Bosons with frustrated hopping on the checkerboard lattice at filling 1/2

Each site of the infinite checkerboard lattice (a square lattice with both diagonals in every second square) holds any number of bosons, n = b†b. A site has 4 square bonds and 2 diagonal bonds.
H = Σ_square K_ij + ¼ Σ_diagonal K_ij + Σ u_i, with K_ij = b_i†b_j + h.c. and u = 8n(n − 1).
Bound e, the lowest energy per site at mean density ⟨n⟩ = 1/2.

Bounds and percentage ranges are rounded outwards (lower ends down, upper ends up). Gaps and other percentages come from the printed numbers.

Anderson's bound writes H as a sum of overlapping cluster Hamiltonians h, each at least its lowest level. Single bonds need no chemical potential here. Each h conserves N = Σ n, so small N can be diagonalized (levels at or near the minimum are rounded down, to certified floors). For the tail of large N, h is bounded by a sum of one-site floors, since ±K_ij ≤ n_i + n_j.
A square bond has h = K₁₂ + (2/9)(u₁ + u₂). On |0, 2⟩, |1, 1⟩, |2, 0⟩ it is [32/9, √2, 0; √2, 0, √2; 0, √2, 32/9]. For N = 0…2 the lowest levels are 0, −1.0001, −0.898. For whole n the floor is (16/9)n² − (25/9)n ≥ 3n − 40/9 on each end, so h ≥ 3N − 80/9, which is at least 0.1111 from N = 3 on.
A diagonal bond has 1/4 times the h of a square bond.
So e ≥ 2 × (−1.0001) − 0.2501 ≥ −2.251.

Trial states bound e from above. The best Gutzwiller product of one-site states that was found has probabilities P(0), P(1), … ≈ 0.512, 0.476, 0.012, <0.001, … with |⟨b⟩| = 0.60; its phases are optimized over a 2-site cell. From its unrounded amplitudes, on-site energy 0.1894 and hopping −1.2629 give e ≤ −1.073. Products of clusters of 2 sites, holding 1/4 of the square bonds, give −1.094. Those of 3 sites, holding 1/3 of the square bonds and 1/3 of the diagonal bonds, give −1.100. Those of 4 sites, holding 1/2 of the square bonds and 1/2 of the diagonal bonds, give −1.113.

In the table, a cluster's bonds first have equal weights within a class, each with its share of its ends. Then each u, n and bond gets its own weight. The chemical potential is optimized for every entry. Sectors up to the listed N (lower for a row's smaller clusters) are certified one by one. A 4-clique is four mutually bonded sites. Gaps from the reweighted bounds to −1.113 are relative to T = 1.29, the size of the hopping energy in the cluster product.
clusters | sites | N ≤ | states in the largest sector | e ≥ (equal) | e ≥ (reweighted) | gap | seconds
bonds | 2, 2 | 24 | 25 | −2.251 | −2.251 | 88% | 0.3
pairs of adjacent bonds of one class | 3, 3 | 5 | 21 | −1.834 | −1.833 | 56% | 0.2
triangles | 3 | 5 | 21 | −1.441 | −1.421 | 24% | 0.1
4-rings + diagonal bonds | 4, 2 | 6 | 84 | −1.871 | −1.855 | 58% | 0.1
4-cliques | 4 | 6 | 84 | −1.416 | −1.416 | 23% | 0.06

At the optimum the 4-site cluster has N = 2, and P(n) ≈ 0.506, 0.488, 0.006, <0.001, …, against 0.511, 0.478, 0.011, <0.001, … in the cluster product. Thus −1.416 ≤ e ≤ −1.113, and the Gutzwiller bound is too high by 3.1% to 27% of T.

With the hopping scaled by s, using reweighted 4-cliques:
s | e ≥ | Gutzwiller e ≤ | its largest |⟨b⟩|
1/4 | −0.333 | −0.230 | 0.53
1/2 | −0.681 | −0.487 | 0.55
3/4 | −1.043 | −0.768 | 0.58
5/4 | −1.798 | −1.398 | 0.62
3/2 | −2.188 | −1.741 | 0.63
2 | −2.985 | −2.467 | 0.65
As e is concave in s, the true hopping energy at s = 1 is at least (−2.985 + 1.113)/1 = −1.872 and at most (−1.113 + 0.333)/0.75 = −1.04.